Entropy of a five-state model with exclusions on the square lattice

Each site of the infinite square lattice is in one of the states a, b, c, d, e. Nearest neighbours may not form the pairs ae, bd, be, cc, cd or ee, in either order. All allowed configurations have weight 1. Bound κ = lim Z^(1/N), where Z sums these weights on a rectangle of N sites with free boundaries. The entropy per site is ln κ.

Bounds are rounded outwards (lower ones down, upper ones up). Gaps and percentages come from the printed numbers.

Let λₙ and μₙ be the growth factors of Z per row on an open strip and on a cylinder, with rows of n sites. Building Z column by column instead uses a matrix S that is symmetric, because the weights are mirror symmetric. Rayleigh's principle for S, with half of a strip as trial vector, gives κ^(n−m) ≥ λₙ/λₘ for odd m < n, and tr Sⁿ gives κⁿ ≤ μₙ for even n (Calkin–Wilf).

Each growth factor is the top eigenvalue of a transfer matrix T. Rows equivalent under spatial symmetry form one class. Entry (i, j) sums the weights of all rows of class j that can follow one of class i. Rows that are forbidden, or that nothing can follow, are left out.

Strip of 1, on a, b, c, d, e: T = [1 1 1 1 0; 1 1 1 0 0; 1 1 0 0 1; 1 0 0 1 1; 0 0 1 1 0] has the characteristic factor x⁵ − 3x⁴ − 3x³ + 8x² − 1, so λ₁ ≈ 3.1578.
Strip of 2, on aa, ab, ac, ad, bb, bc, ce, dd, de: T = [1 2 2 2 1 2 0 1 0; 1 2 2 1 1 2 0 0 0; 1 2 1 1 1 1 1 0 1; 1 1 1 2 0 0 1 1 1; 1 2 2 0 1 2 0 0 0; 1 2 1 0 1 1 1 0 0; 0 0 1 1 0 1 1 0 1; 1 0 0 2 0 0 0 1 2; 0 0 1 1 0 0 1 1 1] maps (30, 26, 23, 18, 24, 20, 10, 12, 9) to (240, 210, 186, 146, 192, 159, 80, 96, 72), so 159/20 ≤ λ₂ ≤ 146/18. Numerically, λ₂ ≈ 8.0394. Closing it changes nothing, so μ₂ = λ₂.
Cylinder of 3, on aaa, aab, aac, aad, abb, abc, add, bbb, bbc, ddd, dde: T = [1 3 3 3 3 6 3 1 3 1 0; 1 3 3 2 3 6 1 1 3 0 0; 1 3 2 2 3 4 1 1 2 0 1; 1 2 2 3 1 2 3 0 0 1 1; 1 3 3 1 3 6 0 1 3 0 0; 1 3 2 1 3 4 0 1 2 0 0; 1 1 1 3 0 0 3 0 0 1 2; 1 3 3 0 3 6 0 1 3 0 0; 1 3 2 0 3 4 0 1 2 0 0; 1 0 0 3 0 0 3 0 0 1 3; 0 0 1 1 0 0 2 0 0 1 2] maps (57, 53, 44, 29, 51, 42, 17, 49, 40, 12, 7) to (1072, 997, 836, 543, 951, 783, 318, 922, 754, 228, 133), so 783/42 ≤ μ₃ ≤ 133/7. Numerically, μ₃ ≈ 18.768.

Each eigenvalue lies between a Rayleigh quotient and the largest ratio (Tv)ᵢ/vᵢ of a positive vector (Collatz–Wielandt), and what follows uses those enclosures unrounded, or the exact values. The table takes the best m, and gives the least gap so far in ln κ over the entropy, Δ ≈ 0.981 per site. The time at n = 5 includes finding μ₅.
n | m | κ ≥ | κ ≤ | gap/Δ | time
2 | 1 | 2.5458 | 2.8354 | 11% | <0.01 s
3 | 1 | 2.5890 | – | 9.3% | <0.01 s
4 | 3 | 2.6550 | 2.6733 | 0.70% | 0.02 s
5 | 3 | 2.6586 | – | 0.56% | 0.08 s
6 | 5 | 2.6646 | 2.6665 | 0.073% | 0.6 s
7 | 5 | 2.6650 | – | 0.057% | 0.6 s
8 | 7 | 2.66570 | 2.66592 | 0.0084% | 14 s

Parity matters here: μ₃^(1/3) = 2.6575 is below κ. The trial vector may also weight the states a, b, c, d, e along each side of the strip: (4, 4, 3, 2, 1) lifts √(λ₃/λ₁) from 2.5890 to 2.6636, and (4, 4, 3, 2, 2) lifts λ₄/λ₃ from 2.65500 to 2.66579.

Altogether 2.66579 ≤ κ ≤ 2.66592, so 0.980500 ≤ ln κ ≤ 0.980550. Averaging each interaction independently, like Pauling, gives κ ≈ 5 × (3/5)² = 1.8000, whose logarithm lies 40% of Δ below the lower bound.